How many s, p, d, f and g electrons does Am³⁺ have?

The americium ion Am³⁺ has 92 electrons and a fixed nucleus, with H = Σᵢ(−½∇ᵢ² − 95/rᵢ) + W (continuum, nonrelativistic, atomic units), where W sums 1/rᵢⱼ over 4186 pairs. Let n count the electrons with orbital angular momentum l. Bound ⟨n⟩ in an exact ground state, of energy E.

Bounds are rounded outwards (lower ones down, upper ones up). The gap and percentages come from the printed numbers.

The Hartree–Fock determinant [Rn] 5f⁶ ⁷F gives E ≤ −27694. So for any number t, a lower bound L on H + tn gives, in the ground state, t⟨n⟩ ≥ L − E ≥ L + 27694. Smearing the 92 electrons to Gaussians of width s lowers their repulsion, and their difference from a screening charge (charges q shaped like exp(−r²/a²)) has a positive Coulomb energy. Dropping that square gives Onsager's inequality W ≥ Σᵢu(rᵢ) − D, with u(r) = maxₛ[Σq erf(r/√(a² + s²))/r − 1/(√(2π)s)] and D = ΣΣqq′/√(π(a² + a′²)). That leaves independent electrons, whose lowest levels we add up. At t = 0, (q, a) = (3.7, 0.022), (15.8, 0.083), (38.4, 0.26), (32.6, 0.83) gives D ≤ 10597.33 (the unrounded sum of self-energies near 248, 1200, 2263, 511 and cross terms near 768, 614, 164, 2508, 697, 1624). At a few radii, with one term for each Gaussian and the smeared electron's self-energy last, adding the terms as rounded:

r | best s | u(r) | screened charge 95 − ru
0.01 | 0.011 | 161 + 212 + 166 + 44 − 36 = 547 | 89.5
0.03 | 0.016 | 109 + 202 + 166 + 44 − 25 = 496 | 80.1
0.1 | 0.035 | 37.0 + 139.6 + 157.5 + 44.1 − 11.4 = 366.8 | 58.3
0.3 | 0.083 | 12.3 + 52.7 + 112.6 + 42.3 − 4.8 = 215.1 | 30.5
1 | 0.29 | 3.70 + 15.80 + 38.39 + 29.09 − 1.38 = 85.60 | 9.4
3 | 1.2 | 1.23 + 5.26 + 12.79 + 10.83 − 0.33 = 29.78 | 5.7

Lower bounds on the filled levels of −½∇² − 95/r + u are 1s² −3980.33, 2s² −701.59, 2p⁶ −681.65, 3s² −181.76, 3p⁶ −171.43, 3d¹⁰ −151.60, 4s² −48.35, 4p⁶ −43.44, 4d¹⁰ −34.13, 4f¹⁴ −21.17, 5s² −12.01, 5p⁶ −10.02, 5d¹⁰ −6.45, 6s² −3.04, 6p⁶ −2.47, 5f⁶ −2.25, so E ≥ −17539.90 − 10597.33 ≥ −28138. That gap, 444 or 1.6% of the upper bound's size, gets divided by t, so t can't be small, while a large t distorts the atom.

The term tn shifts every level of one l by t, so t > 0 bounds the count from below and t < 0 from above. Each time the screening is refitted and the levels are refilled. An l that the determinant leaves empty is only lowered. The table has the best t tried from a round series, and, if that gives information, a smaller and a larger one.

l | t | L | count
s | 100 | −27423 | ≥ 2.7
s | 200 | −26856 | ≥ 4.1
s | 500 | −25656 | ≥ 4.0
s | −20 | −28615 | ≤ 46.1
s | −50 | −29772 | ≤ 41.6
s | −100 | −32305 | ≤ 46.2
p | 70 | −26976 | ≥ 10.2
p | 150 | −26016 | ≥ 11.1
p | 300 | −24896 | ≥ 9.3
p | −20 | −28961 | ≤ 63.4
p | −50 | −30517 | ≤ 56.5
p | −100 | −33812 | ≤ 61.2
d | 20 | −27691 | ≥ 0.1
d | 50 | −27192 | ≥ 10.0
d | 100 | −26692 | ≥ 10.0
d | −20 | −29041 | ≤ 67.4
d | −50 | −30728 | ≤ 60.7
d | −100 | −34162 | ≤ 64.7
f | 3000 | −27717 | ≥ −0.1 (no information)
f | −20 | −28882 | ≤ 59.4
f | −50 | −30297 | ≤ 52.1
f | −100 | −33333 | ≤ 56.4
g | −15 | −28373 | ≤ 45.3
g | −30 | −28848 | ≤ 38.5
g | −70 | −30632 | ≤ 42.0

With the s levels raised by 200, (q, a) = (3.3, 0.021), (14.1, 0.077), (34.8, 0.24), (38.2, 0.77) gives D ≤ 10228.32 and, per electron, the lower bounds 1s² −3792.60, 2p⁶ −691.87, 2s² −511.34, 3p⁶ −178.52, 3d¹⁰ −159.25, 4p⁶ −47.13, 4d¹⁰ −37.93, 4f¹⁴ −25.20, 5p⁶ −10.88, 5d¹⁰ −7.18, 5f¹⁴ −2.67, 6p⁶ −2.58, so H + tn ≥ −16627.54 − 10228.32 ≥ −26856. Compared with t = 0, the filling has 8 more in 5f, with 2 fewer in 3s, 2 fewer in 4s, 2 fewer in 5s and 2 fewer in 6s. Hence the s count is ≥ (−26856 + 27694)/200 ≥ 4.1.

With the p levels lowered by 50, (q, a) = (4.7, 0.025), (18.6, 0.096), (35.1, 0.3), (28.8, 2.1) gives D ≤ 8435.55 and, per electron, the lower bounds 1s² −4013.57, 2p⁶ −765.43, 2s² −735.75, 3p⁶ −254.63, 3s² −214.89, 3d¹⁰ −185.25, 4p⁶ −122.05, 5p⁶ −80.90, 4s² −76.89, 6p⁶ −64.63, 4d¹⁰ −63.05, 7p⁶ −56.97, 8p⁶ −53.37, 9p⁶ −51.86, 10p⁶ −51.21, 4f¹⁰ −50.91, so H + tn ≥ −22080.60 − 8435.55 ≥ −30517. Compared with t = 0, the filling has 6 more in 7p, 6 more in 8p, 6 more in 9p and 6 more in 10p, with 4 fewer in 4f, 2 fewer in 5s, 10 fewer in 5d, 6 fewer in 5f and 2 fewer in 6s. Hence the p count is ≤ (−30517 + 27694)/(−50) ≤ 56.5.

With the d levels lowered by 50, (q, a) = (4.6, 0.025), (19.2, 0.095), (32.4, 0.31), (32.3, 1.6) gives D ≤ 8482.93 and, per electron, the lower bounds 1s² −4014.76, 2s² −736.50, 2p⁶ −716.12, 3d¹⁰ −236.48, 3s² −216.18, 3p⁶ −205.93, 4d¹⁰ −112.73, 4s² −76.43, 5d¹⁰ −74.36, 4p⁶ −71.62, 6d¹⁰ −59.77, 7d¹⁰ −53.75, 8d¹⁰ −51.74, 9d⁶ −51.07, so H + tn ≥ −22244.48 − 8482.93 ≥ −30728. Compared with t = 0, the filling has 10 more in 6d, 10 more in 7d, 10 more in 8d and 6 more in 9d, with 14 fewer in 4f, 2 fewer in 5s, 6 fewer in 5p, 6 fewer in 5f, 2 fewer in 6s and 6 fewer in 6p. Hence the d count is ≤ (−30728 + 27694)/(−50) ≤ 60.7.

Taking the best rows, and that each count lies between 0 and 92:

l | determinant | certified
s | 2 + 2 + 2 + 2 + 2 + 2 | 4.1 to 41.6
p | 6 + 6 + 6 + 6 + 6 | 11.1 to 56.5
d | 10 + 10 + 10 | 10.0 to 60.7
f | 14 + 6 | 0.0 to 52.1
g | 0 | 0.0 to 38.5

The lower bounds account for 25.2 of the 92 electrons, or 27%. The table shows a positive mean count for s, p and d, and leaves that open for f and g.